The transverse-field Ising model on a polyhedron of 16 triangles and 1 quadrilateral, at Γ = 2

With Pauli matrices on 11 sites, H = C − Γ Σ Xᵢ and C = Σ J ZᵢZⱼ over 26 bonds:
J = 1 on 1–2, 2–3, 2–7, 3–9, 3–11, 4–6, 7–8, 7–9, 9–10
J = −1 on the path 3–4–…–7, 1–4, 1–6, 2–4, 2–6, 4–11, 5–8, 5–11, 6–8, 8–9, 8–10, 8–11, 9–11, 10–11
Bound the lowest energy E₀.

Bounds are rounded outwards (lower ones down, upper ones up), and the values g(b) are rounded down before they are summed. Errors come from the printed bounds.

C is least, −16, in 2 configurations, such as {3,7} down, which frustrates 1–2, 3–4, 4–6, 6–7, 9–10. So −16 − 11×2 = −38 ≤ E₀ ≤ −22, the energy with every X = 1. Give each site half of its bonds' energy, of size at most ½Σ|J|. Xᵢ anticommutes with that, so E₀ ≥ −2×√(2² + 1.5²) − 3×√(2² + 2²) − 2×√(2² + 2.5²) − 4×√(2² + 3²) ≥ −34.311. That ignores frustration. Sharing out only 0.65C, and bounding the rest by C's minimum, E₀ ≥ −0.35×16 − 2×√(2² + 0.975²) − 3×√(2² + 1.3²) − 2×√(2² + 1.625²) − 4×√(2² + 1.95²) ≥ −33.534.

No off-diagonal element is positive, so E₀ ≥ min Hψ/ψ over configurations, for any ψ > 0 (Barta). Take ψ = r^(C/2) with r = 0.815. If flipping site i raises C by 2bᵢ, then Hψ/ψ = Σ g(bᵢ) with g(b) = −b/2 − 2×0.815ᵇ, which is at least −3.587 at b = 6, −3.22 at 5, −2.883 at 4, −2.583 at 3, −2.329 at 2, −2.13 at 1, −2 at 0, −1.954 at −1, −2.012 at −2, −2.195 at −3, −2.534 at −4, −3.063 at −5, −3.825 at −6. The worst configuration at each value of C:
C | configurations | down spins of the worst | Hψ/ψ
−16 | 2 | {3,7} | 2g(6) + g(4) + 2g(3) + 4g(2) + 2g(1) ≥ −28.799
−14 | 8 | {1,3,7} | 2g(6) + g(5) + g(4) + g(3) + 2g(2) + g(1) + 2g(0) + g(−1) ≥ −28.602
−12 | 16 | {3,4,7} | g(6) + 3g(4) + g(3) + 2g(2) + 2g(1) + g(−1) + g(−2) ≥ −27.703
−10 | 48 | {2,3,7} | 2g(6) + g(4) + 2g(3) + g(1) + 4g(0) + g(−3) ≥ −27.548
−8 | 96 | {3,4} | g(6) + 3g(4) + g(2) + 2g(1) + 2g(−1) + 2g(−2) ≥ −26.757
−6 | 112 | {1,3,5,7} | g(5) + 2g(4) + g(3) + 2g(2) + g(1) + g(−1) + 2g(−2) + g(−4) ≥ −26.869
−4 | 256 | {1,2,3,7} | 2g(6) + g(4) + g(3) + g(1) + 2g(0) + 2g(−2) + g(−3) + g(−5) ≥ −28.052
−2 | 392 | {1,2,3,7,10} | g(5) + 3g(4) + 2g(0) + g(−1) + 2g(−2) + g(−3) + g(−5) ≥ −27.105
0 | 324 | {4} | g(6) + g(4) + 2g(2) + g(1) + 2g(−1) + g(−2) + g(−3) + 2g(−4) ≥ −26.441
2 | 232 | {1,2,3,7,9} | 3g(4) + g(3) + 4g(−2) + 2g(−3) + g(−5) ≥ −26.733
4 | 208 | {3,4,6} | 2g(4) + g(2) + 2g(1) + g(0) + 2g(−3) + 2g(−4) + g(−6) ≥ −27.638
6 | 192 | {3,4,6,10} | g(4) + g(3) + g(2) + 2g(0) + g(−1) + 2g(−3) + 2g(−4) + g(−6) ≥ −27.032
8 | 80 | {1,2,3,7,8} | g(4) + g(2) + g(1) + g(0) + g(−1) + 2g(−2) + g(−3) + g(−4) + g(−5) + g(−6) ≥ −26.937
10 | 32 | {4,6,9} | g(3) + g(1) + 3g(0) + 2g(−2) + g(−3) + g(−5) + 2g(−6) ≥ −27.645
12 | 32 | {4,6} | 2g(2) + g(1) + g(0) + g(−1) + g(−3) + 2g(−4) + g(−5) + 2g(−6) ≥ −28.718
14 | 8 | {4,6,10} | g(1) + 3g(0) + g(−1) + g(−3) + 2g(−4) + g(−5) + 2g(−6) ≥ −28.06
16 | 10 | {4,6,9,10} | g(0) + g(−1) + 4g(−2) + 2g(−3) + g(−5) + 2g(−6) ≥ −27.105
So Barta's bound is E₀ ≥ −28.799.

The eigenvector certifies −25.59089 ≤ E₀ ≤ −25.59088. It has mean X ≈ 0.79, and weight ≈ 0.076 on the 2 minima of C. Optimized Barta and Rayleigh bounds, with sizes counted after symmetry, and errors from that upper end relative to the 3.59088 that it gains below −22:
  log ψ ∝ C (1 parameter): −28.781 (89%) and −25.275 (8.8%)
  a weight per bond (15 parameters): −26.833 (35%) and −25.430 (4.5%)
  + ZᵢZⱼ at distance 2 (31 parameters, 0.2 s): −26.175 (16%) and −25.568 (0.64%)
  + all ZᵢZⱼ (34 parameters, 0.1 s): −26.138 (15%) and −25.568 (0.64%)
  + any function of each bᵢ (54 parameters, 0.5 s): −25.802 (5.9%) and −25.5856 (0.15%)
Minimizing ⟨H⟩ subject only to ⟨O†O⟩ ≥ 0 needs no enumeration. It gives −26.094 (14%; 110 moments) with O spanned by 1 and single Paulis, −26.094 (14%; 338 moments) with bond ZZ too and −25.628 (1.0%; 2758 moments, 8 s) with all bond strings.

The two simple lower bounds at other fields, each retuned, with wC shared out among the sites and the rest bounded by C's minimum:
Γ | w | anticommutation ≥ | r | Barta ≥ | E₀ ≤
0.25 | 0.1 | −18.22 | 0.56 | −16.73 | −16.16
1 | 0.3 | −24.78 | 0.725 | −20.89 | −18.59
3 | 0.95 | −42.30 | 0.862 | −38.05 | −35.20
10 | 1 | −113.20 | 0.9521 | −111.73 | −110.64